Bound states of a network with seven attractive vertices and one lead

The wires are AB, AD, AH, BC, CE, EF, FI of length 1; DG, GH, GI of length 2. A half-infinite lead starts at H. A continuous ψ has the energy ∫ψ′² + Σαψ(vertex)², with α = −1 at B, C, D, E, F, H and I; α = 0 at A and G. Count the levels λ = −κ² below the continuum, and bound them.

Bounds on λ and κ are rounded outwards (lower ones down, upper ones up), and for the supersolution κ coth κℓ is rounded down and κ/sinh κℓ up. Percentages and factors come from the printed bounds, and are rounded up.

For given vertex values, named after the vertices, the least energy is approached with ψ linear on the wires and nearly constant on the leads:

3A² + B² + C² + D²/2 + E² + F² + 3G²/2 + H²/2 + I²/2 − 2AB − 2AD − 2AH − 2BC − 2CE − DG − 2EF − 2FI − GH − GI
= (B − A − C)² + (1/2)(D − 2A − G)² + (E − C − F)² − (C + A + F)² + (F + A − I)² + (1/2)(H − 2A − G)² − 2(A + G − I/2)² + (5/2)(G − 3I/5)² − (9/10)I².

With three negative squares, there are exactly three negative levels.

Cutting every wire at its midpoint lowers all levels, and forcing ψ = 0 at a vertex's neighbours raises the lowest. Either way, each attractive vertex is left at the centre of a star, whose κ solves one equation.

vertex | cut star | pinned star
B, C, E, F | κ[2 tanh(κ/2)] = 1, κ ≤ 1.044 | unbound: Σ1/ℓ = 2 ≥ 1
D, I | κ[tanh(κ/2) + tanh(κ)] = 1, κ ≤ 0.888 | unbound: Σ1/ℓ = 3/2 ≥ 1
H | κ[1 + tanh(κ/2) + tanh(κ)] = 1, κ ≤ 0.562 | unbound: Σ1/ℓ = 3/2 ≥ 1

So λ₁ ≥ −1.09. No pinned star binds, though the network does.

For given vertex values, the least energy plus κ²∫ψ² is a quadratic form. Its matrix Q has the diagonal α + κ×(leads) + Σκ coth κℓ and the off-diagonals −κ/sinh κℓ. At κ = 0.95, (κ coth κℓ, κ/sinh κℓ) is (1.284, 0.865) for ℓ = 1; (0.993, 0.291) for ℓ = 2. Rounded down and applied to (10, 31, 46, 8, 52, 47, 5, 5, 33), Q gives

A: 3.852×10 − 0.865×(31 + 8 + 5) = 0.46
B: 1.568×31 − 0.865×(10 + 46) = 0.168
C: 1.568×46 − 0.865×(31 + 52) = 0.333
D: 1.277×8 − 0.865×10 − 0.291×5 = 0.111
E: 1.568×52 − 0.865×(46 + 47) = 1.091
F: 1.568×47 − 0.865×(52 + 33) = 0.171
G: 2.979×5 − 0.291×(8 + 5 + 33) = 1.509
H: 2.227×5 − 0.865×10 − 0.291×5 = 1.03
I: 1.277×33 − 0.865×47 − 0.291×5 = 0.031

Such a positive vector with no negative row (a supersolution) makes Q positive semidefinite, so λ₁ ≥ −0.9025. In general Q has one negative pivot for each level below −κ². Take the pivots from A to I.

At κ = 0.943 they are 3.84, 1.37, 1.01, 1.03, 0.808, 0.633, 2.88, 1.82, 0.013, and at 0.942 the negative one is I's −0.00052, so −0.8893 ≤ λ₁ ≤ −0.8873.
At κ = 0.58 they are 3.33, 0.951, 0.278, 0.213, −5.89, 1.37, 1.80, 0.699, 0.00016, and at 0.579 the negative ones are E's −6.1 and I's −0.0052, so −0.3364 ≤ λ₂ ≤ −0.3352.
At κ = 0.386 they are 3.15, 0.796, −0.097, 1.64, 2.46, 0.711, 0.996, −1.19, 0.0014, and at 0.385 the negative ones are C's −0.099, H's −1.2 and I's −0.0048, so −0.14900 ≤ λ₃ ≤ −0.14822.

Against those upper bounds, κ² of the deepest cut stars overstates the binding energies by at most 23%, a factor of 3.3 and a factor of 7.4, and the supersolution, with κ set just above the numerical ground state's, overstates the first by at most 1.8%.

With R the inverse of the zero-energy form's matrix, changing one α by −1/Rᵥᵥ makes that form singular, and a level passes through zero.

vertex | α | Rᵥᵥ | the count becomes
A | 0 | −1/9 | 2 for α ≥ 9
B | −1 | −4/9 | 2 for α ≥ 5/4
C | −1 | −10/9 | 2 for α ≥ −1/10 ≈ −0.100
D | −1 | 2/9 | 4 for α < −11/2
E | −1 | −1/9 | 2 for α ≥ 8
F | −1 | −4/9 | 2 for α ≥ 5/4
G | 0 | 0 | 3 for every α
H | −1 | 2/9 | 4 for α < −11/2
I | −1 | −10/9 | 2 for α ≥ −1/10 ≈ −0.100